Glauber dynamics of the Ising model with mixed couplings on the anisotropic triangular lattice

Every site of the anisotropic triangular lattice (each site has 4 slanted bonds and 2 horizontal bonds) has a spin + or −. A configuration's weight has a factor 6/5 per slanted bond with equal spins and 3/5 per horizontal bond with equal spins. At rate 1 each site is redrawn given the rest. Bound the generator's least nonzero decay rate Δ, for all large periodic systems whose sides are multiples of 6 cells.

All bounds and ranges are rounded outwards (lower limits down, upper ones up). The percentage width comes from the printed bounds.

Dobrushin's bound. A one-site difference between two coupled copies heals at rate 1. It spreads to a neighbour no faster than its influence, the total variation by which it changes that neighbour's law. So Δ ≥ 1 − Σ influence. Throughout, outside neighbours are treated as independent, even if shared or adjacent, which only adds cases. A site's law, as one neighbour (the partner) changes, with one row for each value of its odds:
other neighbours | odds +:− without the partner | P(+) if the partner is +, − | influence (decimals rounded up)
slanted bond (largest only):
slanted +++, horizontal ++ | 1944:3125 | 11664/27289, 324/949 | 0.0861
slanted +++, horizontal +− | 216:125 | 1296/1921, 36/61 | 0.0845
slanted ++−, horizontal ++ | 54:125 | 324/949, 9/34 | 0.0768
slanted ++−, horizontal +− | 6:5 | 36/61, 1/2 | 11/122
slanted +−−, horizontal +− | 5:6 | 1/2, 25/61 | 11/122
slanted +−−, horizontal −− | 125:54 | 25/34, 625/949 | 0.0768
slanted −−−, horizontal +− | 125:216 | 25/61, 625/1921 | 0.0845
slanted −−−, horizontal −− | 3125:1944 | 625/949, 15625/27289 | 0.0861
horizontal bond (largest only):
slanted ++++, horizontal + | 3888:3125 | 11664/27289, 1296/1921 | 0.2473
slanted +++−, horizontal + | 108:125 | 324/949, 36/61 | 0.2488
slanted +++−, horizontal − | 12:5 | 36/61, 4/5 | 64/305
slanted ++−−, horizontal + | 3:5 | 9/34, 1/2 | 4/17
slanted ++−−, horizontal − | 5:3 | 1/2, 25/34 | 4/17
slanted +−−−, horizontal + | 5:12 | 1/5, 25/61 | 64/305
slanted +−−−, horizontal − | 125:108 | 25/61, 625/949 | 0.2488
slanted −−−−, horizontal − | 3125:3888 | 625/1921, 15625/27289 | 0.2473
With the largest influences rounded up, 1 − (4·11/122 + 2·0.2488) gives Δ ≥ 0.141.

Pairs. Minus the generator is a sum H of projectors hₓ = 1 − (conditional average over site x), which commute unless adjacent, so H² ≥ H + Σ{h,h′} over bonds. Also {h,h′} ≥ −c(h + h′), with c the two sites' maximal correlation given the rest. The largest distinct values:
bond | their odds without each other | joint weights | c²
slanted | 6:5, 6:5 | [[36,25], [25,25]] | 275²/(61·50·61·50) = 121/14884
horizontal | 108:125, 108:125 | [[11664,22500], [22500,15625]] | 0.0619
So the largest c on each bond equals the largest influence, and this gains nothing on Dobrushin.

The coefficient of h may depend on the other sites, which h leaves alone. An exact check shows {h,h′} + ah + a′h′ ≥ 0 with these a, listed by the site's odds without its partner, for partner +, −:
slanted bond: 1944:3125 → 0.093, 0.082; 3125:1944 → 0.082, 0.093; 216:125 → 0.088, 0.083; 24:5 → 0.055, 0.052; 54:125 → 0.076, 0.08; 125:54 → 0.08, 0.076; 125:216 → 0.083, 0.088; 6:5 → 0.093, 0.089; 10:3 → 0.068, 0.064; 3:10 → 0.064, 0.068; 5:6 → 0.089, 0.093; 5:24 → 0.052, 0.055
horizontal bond: 3888:3125 → 0.215, 0.299; 432:125 → 0.153, 0.291; 3125:3888 → 0.299, 0.215; 108:125 → 0.246, 0.252; 125:108 → 0.252, 0.246; 125:432 → 0.291, 0.153; 12:5 → 0.189, 0.274; 3:5 → 0.257, 0.224; 5:3 → 0.224, 0.257; 5:12 → 0.274, 0.189
Over its bonds, a site's a add up, for example, to 0.082 + 3·0.076 + 2·0.246 = 0.802 amid slanted +++−, horizontal ++; 0.083 + 3·0.093 + 0.252 + 0.189 = 0.803 amid slanted +++−, horizontal +−; 2·0.08 + 2·0.064 + 2·0.257 = 0.802 amid slanted ++−−, horizontal ++; 2·0.089 + 2·0.089 + 0.224 + 0.224 = 0.804 amid slanted ++−−, horizontal +−; 2·0.08 + 2·0.064 + 2·0.257 = 0.802 amid slanted ++−−, horizontal −−; 0.083 + 3·0.093 + 0.252 + 0.189 = 0.803 amid slanted +−−−, horizontal +−; 0.082 + 3·0.076 + 2·0.246 = 0.802 amid slanted +−−−, horizontal −−. The largest possible sum is 0.804, so Δ ≥ 0.196.

Clusters. A semidefinite program shares the products in H² among the bonds and the connected sets of k sites, so that each set's Σb{h,h′} + Σah is ≥ 0 for every boundary. Then Δ ≥ 1 − Σa, summed over the sets that contain a site.
k | shapes | boundary cases | Δ ≥ (each a constant) | Δ ≥ (each a depends on the neighbours) | unknowns in the latter | seconds
2 | 2 | 133 | 0.141 | 0.199 | 44 | 0.1
3 | 4 | 2394 | 0.471 | 0.500 | 274 | 6
Without the positive products of non-neighbours, k = 3 gives 0.499.

Upper bound. Δ ≤ ⟨H²⟩/⟨H⟩ for any test function. Take Σεₓuₓ, with u = 1, −1 on +, − and ε having phases in multiples of π/3 whose differences have mean cosine 0 on slanted bonds and −1 on horizontal bonds (averaging over the pattern's symmetric images gives every such bond that mean). With dₓ = hₓuₓ, the ratio is 1 + 2Σ_bonds Re(ε*ε′)⟨dd′⟩/Σ_sites |ε|²⟨d²⟩. Each average lies between its extremes over all boundary conditions of a surrounding patch:
patch | ⟨d²⟩ | ⟨dd′⟩ slanted | ⟨dd′⟩ horizontal | Δ ≤
10 sites (0.05 s) | 0.831 to 0.89 | −0.0729 to −0.0643 | 0.193 to 0.207 | 0.567
14 sites (0.06 s) | 0.844 to 0.882 | −0.0713 to −0.0661 | 0.194 to 0.206 | 0.561
20 sites (0.8 s) | 0.866 to 0.874 | −0.0699 to −0.0679 | 0.198 to 0.203 | 0.547
Per cell, the last is 1 + (−2·0.198)/(0.874). So 0.500 ≤ Δ ≤ 0.547, a width of 8.6% of the upper bound.